Order of two Bloch levels at X in a simple cubic lattice with space group P4̄3m

A particle in the infinite continuum has H = −∇² + V, with

V = −0.4 C₁ + C₂ + 0.3 C₃
C₁ = cos x + cos y + cos z
C₂ = sin x sin y sin z
C₃ = cos 2x + cos 2y + cos 2z

Lengths are in units of a/2π and energies of (2πħ/a)²/2m, for a cube of side a. Reciprocal vectors G = (h, j, l) have integer entries, and |G|² = h² + j² + l².

At Bloch vector k = (1/2, 0, 0), sector A is even under (x, y, z) → (−x, −z, y) and (−x, y, −z). Sector B is even under (x, −z, −y), and odd under (−x, −z, y). Bound their lowest levels, E_A and E_B, and Δ = E_B − E_A.

Bounds are rounded outwards (lower ones down, upper ones up). Percentages and bounds on Δ come from the printed numbers.

Term by term V ≥ −(0.4×3 + 1×1 + 0.3×3) = −3.1, and subdividing the cell proves V ≥ v = −2.01.

Sector A has symmetrized waves of kinetic energy 0.25, 1.25, 2.25, …, of which 14 are needed.

function | kinetic energy t | mean square
f₁ = cos(x/2) | 0.25 | 1/2
f₂ = cos(x/2) cos y + cos(x/2) cos z | 1.25 | 1/2
f₃ = cos(3x/2) | 2.25 | 1/2
f₄ = cos(x/2) cos y cos z | 2.25 | 1/8
f₅ = sin(x/2) sin y sin z | 2.25 | 1/8
f₆ = cos(3x/2) cos y + cos(3x/2) cos z | 3.25 | 1/2
f₇ = sin(3x/2) sin y sin z | 4.25 | 1/8
f₈ = cos(x/2) cos 2y + cos(x/2) cos 2z | 4.25 | 1/2
f₉ = cos(x/2) cos 2y cos z + cos(x/2) cos y cos 2z | 5.25 | 1/4
f₁₀ = sin(x/2) sin 2y sin z + sin(x/2) sin y sin 2z | 5.25 | 1/4
f₁₁ = cos(5x/2) | 6.25 | 1/2
f₁₂ = cos(5x/2) cos y + cos(5x/2) cos z | 7.25 | 1/2
f₁₃ = sin(3x/2) sin 2y sin z + sin(3x/2) sin y sin 2z | 7.25 | 1/4
f₁₄ = cos(x/2) cos 3y + cos(x/2) cos 3z | 9.25 | 1/2

C₁f₁ = (1/2) f₁ + f₂ + (1/2) f₃
C₂f₁ = (1/2) f₅ + (1/2) f₇
C₃f₁ = (1/2) f₃ + f₈ + (1/2) f₁₁
Vf₁ = −0.2 f₁ − 0.4 f₂ − 0.05 f₃ + 0.5 f₅ + 0.5 f₇ + 0.3 f₈ + 0.15 f₁₁
C₁f₂ = f₁ + (1/2) f₂ + 2 f₄ + (1/2) f₆ + (1/2) f₈
C₂f₂ = (1/4) f₁₀ + (1/4) f₁₃
C₃f₂ = (1/2) f₂ + (1/2) f₆ + f₉ + (1/2) f₁₂ + (1/2) f₁₄
Vf₂ = −0.4 f₁ − 0.05 f₂ − 0.8 f₄ − 0.05 f₆ − 0.2 f₈ + 0.3 f₉ + 0.25 f₁₀ + 0.15 f₁₂ + 0.25 f₁₃ + 0.15 f₁₄

So f₁ has energy θ = 0.25 − 0.2 = 0.05, and squared couplings (after normalization) w₂ = 0.4² = 0.16, w₃ = 0.05² = 0.0025, w₅ = 0.5²/4 = 0.0625, w₇ = 0.5²/4 = 0.0625, w₈ = 0.3² = 0.09 and w₁₁ = 0.15² = 0.0225. Orthogonal to f₁ and f₂, H ≥ t + v ≥ 2.25 − 2.01 = 0.24. So E = −0.271 is a lower bound if the Schur complement of H − E on f₁ and f₂ is nonnegative. Each other function lowers that by at most the product of its couplings over t + v − E, which leaves 1/2 × [[a, b], [b, c]], with
a = 0.321 − 0.065/0.511 − 0.1525/2.511 − 0.0225/4.511 ≥ 0.128
c = 1.471 − 0.16/0.511 − 0.0025/1.511 − 0.04/2.511 − 0.07625/3.511 − 0.05375/5.511 − 0.0225/7.511 ≥ 1.1058
|b| = |−0.4 + 0.06/2.511| ≤ 0.3762
As a > 0 and ac ≥ b², E_A ≥ −0.271. From above, f₁ + u f₂ has energy (0.05 − 0.8 u + 1.2 u²)/(1 + u²), and u = 0.31 gives E_A ≤ −0.075.

Sector B starts at t = 0.25, 1.25, 2.25, …, of which 14 are needed.

function | t | mean square
g₁ = sin(x/2) | 0.25 | 1/2
g₂ = sin(x/2) cos y + sin(x/2) cos z | 1.25 | 1/2
g₃ = sin(3x/2) | 2.25 | 1/2
g₄ = cos(x/2) sin y sin z | 2.25 | 1/8
g₅ = sin(x/2) cos y cos z | 2.25 | 1/8
g₆ = sin(3x/2) cos y + sin(3x/2) cos z | 3.25 | 1/2
g₇ = cos(3x/2) sin y sin z | 4.25 | 1/8
g₈ = sin(x/2) cos 2y + sin(x/2) cos 2z | 4.25 | 1/2
g₉ = cos(x/2) sin 2y sin z + cos(x/2) sin y sin 2z | 5.25 | 1/4
g₁₀ = sin(x/2) cos 2y cos z + sin(x/2) cos y cos 2z | 5.25 | 1/4
g₁₁ = sin(5x/2) | 6.25 | 1/2
g₁₂ = sin(5x/2) cos y + sin(5x/2) cos z | 7.25 | 1/2
g₁₃ = cos(3x/2) sin 2y sin z + cos(3x/2) sin y sin 2z | 7.25 | 1/4
g₁₄ = sin(x/2) cos 3y + sin(x/2) cos 3z | 9.25 | 1/2

C₁g₁ = −(1/2) g₁ + g₂ + (1/2) g₃
C₂g₁ = (1/2) g₄ − (1/2) g₇
C₃g₁ = −(1/2) g₃ + g₈ + (1/2) g₁₁
Vg₁ = 0.2 g₁ − 0.4 g₂ − 0.35 g₃ + 0.5 g₄ − 0.5 g₇ + 0.3 g₈ + 0.15 g₁₁
C₁g₂ = g₁ − (1/2) g₂ + 2 g₅ + (1/2) g₆ + (1/2) g₈
C₂g₂ = (1/4) g₉ − (1/4) g₁₃
C₃g₂ = (1/2) g₂ − (1/2) g₆ + g₁₀ + (1/2) g₁₂ + (1/2) g₁₄
Vg₂ = −0.4 g₁ + 0.35 g₂ − 0.8 g₅ − 0.35 g₆ − 0.2 g₈ + 0.25 g₉ + 0.3 g₁₀ + 0.15 g₁₂ − 0.25 g₁₃ + 0.15 g₁₄

Here θ = 0.25 + 0.2 = 0.45, and w₂ = 0.4² = 0.16, w₃ = 0.35² = 0.1225, w₄ = 0.5²/4 = 0.0625, w₇ = 0.5²/4 = 0.0625, w₈ = 0.3² = 0.09 and w₁₁ = 0.15² = 0.0225. Keeping g₁ and g₂, with E = −0.18 below 2.25 − 2.01:
a = 0.63 − 0.185/0.42 − 0.1525/2.42 − 0.0225/4.42 ≥ 0.121
c = 1.78 − 0.16/0.42 − 0.1225/1.42 − 0.04/2.42 − 0.07625/3.42 − 0.05375/5.42 − 0.0225/7.42 ≥ 1.261
|b| = |−0.4 + 0.06/2.42| ≤ 0.376
As a > 0 and ac ≥ b², E_B ≥ −0.18. From above, g₁ + u g₂ has energy (0.45 − 0.8 u + 1.6 u²)/(1 + u²), and u = 0.31 gives E_B ≤ 0.33.

So far −0.105 ≤ Δ ≤ 0.601, which leaves the order open. Now let P project on a sector's n functions of least kinetic energy, listed above or not. Ritz's upper bound ignores the rest. Schur's lower bound keeps the couplings to them, but lowers V to −2.01 among them. Aronszajn's lowers W = V + 2.01 ≥ 0 to WP(PWP)⁻¹PW, and also bounds the second level, which Temple's inequality needs.

sector | n | Ritz (upper) | Schur | Aronszajn | Temple | (upper − best lower)/splitting | time
A | 1 | 0.05 | −0.95 | −0.86 | no bound | 292% | 25 ms
A | 5 | −0.106 | −0.176 | −0.170 | −0.255 | 21% | 16 ms
A | 11 | −0.1451 | −0.1537 | −0.1534 | −0.1782 | 2.7% | 22 ms
A | 26 | −0.15136 | −0.15152 | −0.15151 | −0.15263 | 0.048% | 25 ms
A | 64 | −0.15149233 | −0.15149276 | −0.15149276 | −0.15149933 | 0.00014% | 43 ms
B | 1 | 0.45 | −0.91 | −0.82 | no bound | 408% | 11 ms
B | 5 | 0.213 | 0.116 | 0.124 | −0.015 | 29% | 15 ms
B | 11 | 0.168 | 0.157 | 0.157 | 0.126 | 3.5% | 17 ms
B | 26 | 0.16001 | 0.15966 | 0.15967 | 0.15731 | 0.11% | 22 ms
B | 64 | 0.15971483 | 0.15971389 | 0.15971390 | 0.15969976 | 0.00030% | 40 ms

Hence 0.31120623 ≤ Δ ≤ 0.31120759, and A is lower. Among all the levels at this k (uncertified), E_A is band 1 and E_B is band 2.

First-order perturbation theory gives Δ = 0.4. Second order gives 0.05 − 0.16/1 − 0.065/2 − 0.1525/4 − 0.0225/6 ≈ −0.1844 for A, which is provably too low, by about 11% of |Δ|. For B it gives 0.45 − 0.16/1 − 0.185/2 − 0.1525/4 − 0.0225/6 ≈ 0.1556, which is provably too low, by about 1.3% of |Δ|.

Against E_A ≈ −0.15149, at n = 11 the Ritz value, −0.14513, is 0.00636 too high and the Schur bound, −0.15370, is 0.00221 too low. The omitted part of the state has mean kinetic energy 6.8 and mean potential −0.4 (uncertified), where the bound assumes −2.01. Giving every omitted function the least of their kinetic energies, 6.25, makes the Schur bound −0.15496, which multiplies its error by 1.6. Using the floor −3.1 instead makes the Schur bound −0.15626, which multiplies its error by 2.2.